Thermal correlation of the spin-½ XYZ model on the two-sided comb at T = 30

The infinite two-sided comb has sites A, B and C in each cell (x). With a bare letter meaning cell 0, the bonds of type 1 are the translates of A–A(1); those of type 2 are the translates of A–B and A–C. Each site has Pauli matrices X, Y, Z, and H is the sum of XᵢXⱼ − 2 YᵢYⱼ + 3 ZᵢZⱼ over bonds of type 1 and 2 XᵢXⱼ − 4 YᵢYⱼ + 6 ZᵢZⱼ over bonds of type 2. Bound ⟨Z₁Z₂⟩, where spin 1 is on A and spin 2 is on B, in any equilibrium state at temperature T = 30 that has all of H's symmetries.

Bounds are rounded outwards (lower ones down, upper ones up), unless marked "about". Gaps come from the printed numbers.

In equilibrium no local operator a can lower the free energy, which gives the energy–entropy balance ⟨a†[H,a]⟩/T ≥ ⟨a†a⟩ ln(⟨a†a⟩/⟨aa†⟩). The right side is convex, and so at least its tangent (1 + t)⟨a†a⟩ − c⟨aa†⟩ whenever c ≥ eᵗ.

Number the nearby sites 3 = A(1), 4 = A(−1), 5 = C. Then [H, X₁] = 4iZ₁Y₃ + 4iZ₁Y₄ + 6iY₁Z₃ + 6iY₁Z₄ + 8iZ₁Y₂ + 12iY₁Z₂ + 8iZ₁Y₅ + 12iY₁Z₅ and [H, Z₁] = −2iY₁X₃ − 2iY₁X₄ − 4iX₁Y₃ − 4iX₁Y₄ − 4iY₁X₂ − 8iX₁Y₂ − 4iY₁X₅ − 8iX₁Y₅, and so on. Symmetry, with complex conjugation, reduces the averages needed below to m₁ = ⟨Z₁Z₂⟩, m₂ = ⟨X₁X₂⟩, m₃ = ⟨Y₁Y₃⟩, m₄ = ⟨X₁X₃⟩, m₅ = ⟨Y₁Y₂⟩, m₆ = ⟨Z₁Z₃⟩, m₇ = ⟨Z₂Z₃⟩ and m₈ = ⟨Z₂Z₅⟩. Each inequality is scaled to whole numbers.

For a lower bound:
a = −iY₂ − Z₁X₂ has ⟨a†a⟩ = 2 − 2m₁, ⟨aa†⟩ = 2 + 2m₁ and ⟨a†[H,a]⟩ = 24 − 24m₁ − 12m₂ + 8m₃ − 4m₄, and with t = 1/2, c = 5/3 gives 17 + 83m₁ − 6m₂ + 4m₃ − 2m₄ ≥ 0.
As no m exceeds 1 in size, m₁ ≥ −29/83, about −0.349.

For an upper bound:
a = X₁X₂ + Y₁Y₂ has ⟨a†a⟩ = 2 − 2m₁, ⟨aa†⟩ = 2 − 2m₁ and ⟨a†[H,a]⟩ = −24m₁ − 4m₂ + 8m₃ − 4m₄ + 8m₅ − 24m₆ + 24m₇ + 24m₈, and with t = 0, c = 1 gives −6m₁ − m₂ + 2m₃ − m₄ + 2m₅ − 6m₆ + 6m₇ + 6m₈ ≥ 0.
a = −iY₂ + X₁Z₂ − iY₁ has ⟨a†a⟩ = 3 + 2m₁ − 2m₂ + 2m₅, ⟨aa†⟩ = 3 − 2m₁ + 2m₂ + 2m₅ and ⟨a†[H,a]⟩ = −16 − 52m₁ + 8m₂ + 8m₃ − 4m₄ − 8m₅ − 24m₆ − 24m₇ − 24m₈, and with t = 0, c = 1 gives −4 − 43m₁ + 32m₂ + 2m₃ − m₄ − 2m₅ − 6m₆ − 6m₇ − 6m₈ ≥ 0.
a = −iY₂ + Z₁X₂ has ⟨a†a⟩ = 2 + 2m₁, ⟨aa†⟩ = 2 − 2m₁ and ⟨a†[H,a]⟩ = −24 − 24m₁ − 12m₂ + 8m₃ − 4m₄ + 16m₅, and with t = −1/8, c = 23/26 gives −609 − 3369m₁ − 312m₂ + 208m₃ − 104m₄ + 416m₅ ≥ 0.
a = X₂ + iY₁Z₂ has ⟨a†a⟩ = 2 + 2m₅, ⟨aa†⟩ = 2 − 2m₅ and ⟨a†[H,a]⟩ = 16 − 36m₁ + 20m₂ − 4m₄ + 16m₅ − 12m₆, and with t = 1/4, c = 9/7 gives 127 − 252m₁ + 140m₂ − 28m₄ − 953m₅ − 84m₆ ≥ 0.
The positive operator (1 + X₁X₃)(1 − Y₁Y₃) gives 1 − m₃ + m₄ + m₆ ≥ 0.
Added with weights 39, 39, 5, 2, 632, these make −2315 − 19260m₁ − 71m₂ + 564m₃ − 22m₄ + 174m₅ − 4m₆ ≥ 0. As no m exceeds 1 in size, m₁ ≤ −74/963, about −0.077.

Imposing this for every a on k connected sites, at 12 equally spaced t up to ±0.6875, with stationarity and positive density matrices on k + 1 sites, is a semidefinite program. Gaps are relative to the size of a 14-site cluster's uncertified −0.19.
k | shapes of k sites | unknown averages | m₁ ≥ | m₁ ≤ | gap | time
1 | 2 | 6 | −1.000 | 0.292 | 680% | 0.2 s
2 | 2 | 15 | −0.216 | −0.152 | 34% | 0.3 s
3 | 3 | 123 | −0.202 | −0.168 | 18% | 4 s

At k = 3, the range is [−0.988, 0.907] without the balance inequalities, [−0.288, −0.168] with only the negative t, [−0.202, −0.142] with only the positive t, and [−0.204, −0.167] with four t up to ±0.5625. Leaving out stationarity changes neither end by as much as 0.001. At other temperatures, with the t spaced to suit, it is [−0.051, −0.048] at T = 120, [−0.101, −0.092] at T = 60, [−0.386, −0.273] at T = 15 and [−0.648, −0.378] at T = 15/2.